A renormalized lower bound for the spin-½ Ising chain with a field along z and a Dzyaloshinskii–Moriya term

Each site n ∈ ℤ has a spin Sₙ of length ½ (ħ = 1), and

H = Σₙ [SˣₙSˣₙ₊₁ − 0.75 Sᶻₙ + SᶻₙSˣₙ₊₁ − SˣₙSᶻₙ₊₁].

Bound the ground-state energy per site, e, by consistent marginals that a matrix-product tensor compresses.

Bounds are rounded outwards (lower ones down, upper ones up). Gaps come from the printed numbers.

Take the matrix-product state with A(↑) = [[5, 0], [0, −2]] and A(↓) = [[0, −2], [2, 0]]. On the entries 11, 12, 22 of a symmetric M, its transfer map M → ΣAMAᵀ is [[25, 0, 4], [0, −14, 0], [4, 0, 4]], with leading eigenvalue (29 + √505)/2 ≈ 25.74. Contracting with the fixed point [[0.845, 0], [0, 0.155]] (shown rounded) on both sides gives ⟨SˣₙSˣₙ₊₁⟩ = −0.08416, ⟨Sᶻₙ⟩ = 0.44467 and ⟨SᶻₙSˣₙ₊₁ − SˣₙSᶻₙ₊₁⟩ = 0.00000, so e ≤ −0.4176. Bond dimension χ = 48 gives e ≤ −0.4339. The best product state found has −0.3906, which puts the correlation energy at about 0.0433. Gaps to −0.4339, in brackets below, are fractions of that.

Minimizing the energy over density matrices of a window whose left and right marginals agree gives e ≥ −0.560 on 2 sites (291%), −0.458 on 3 (56%), −0.452 on 4 (42%), −0.4393 on 5 (12%), −0.4375 on 6 (8.3%) and −0.4356 on 7 (3.9%), the last in 2 s.

Beyond six sites, keep only ω = (1⊗W⊗1)ρ(1⊗W⊗1)ᵀ, of side 4χ², where W sends the inner spins to the product of their matrices: ↑↑ → [[25, 0], [0, 4]], ↑↓ → [[0, −10], [−4, 0]], ↓↑ → [[0, 4], [10, 0]], ↓↓ → [[−4, 0], [0, −4]], and so on. If R and L multiply in one more spin's matrix on the right and on the left, the next length's ω′ ⪰ 0 has tr_right ω′ = (1⊗R)ω(1⊗R)ᵀ and tr_left ω′ = (L⊗1)ω(L⊗1)ᵀ. The true state meets all these conditions whatever the tensor, so each entry below is a lower bound on e. A column ends when it stalls, closes the gap or grows costly. No bound was obtained with χ = 3 or 4.

sites | side of ρ | the tensor above
8 | 256 | −0.4359 (4.6%), 0.2 s
12 | 4096 | −0.4358 (4.4%), 0.3 s
16 | 65536 | −0.4358 (4.4%), 0.4 s

With χ = 2, compression by this tensor does no better than seven full sites. A random χ = 2 tensor gives −0.43621 (5.3%) on 12 sites. Altogether −0.4356 ≤ e ≤ −0.4339. The lower bound comes from the uncompressed window of seven sites, and the upper from the state with χ = 48, by separate certificates that are not printed.

uncertified mean | optimum on 16 sites, χ = 2 | a trial state of large χ
SˣₙSˣₙ₊₁ | −0.0936 | −0.0974
Sᶻₙ | 0.2454 | 0.2685
SᶻₙSˣₙ₊₁ − SˣₙSᶻₙ₊₁ | −0.1581 | −0.1351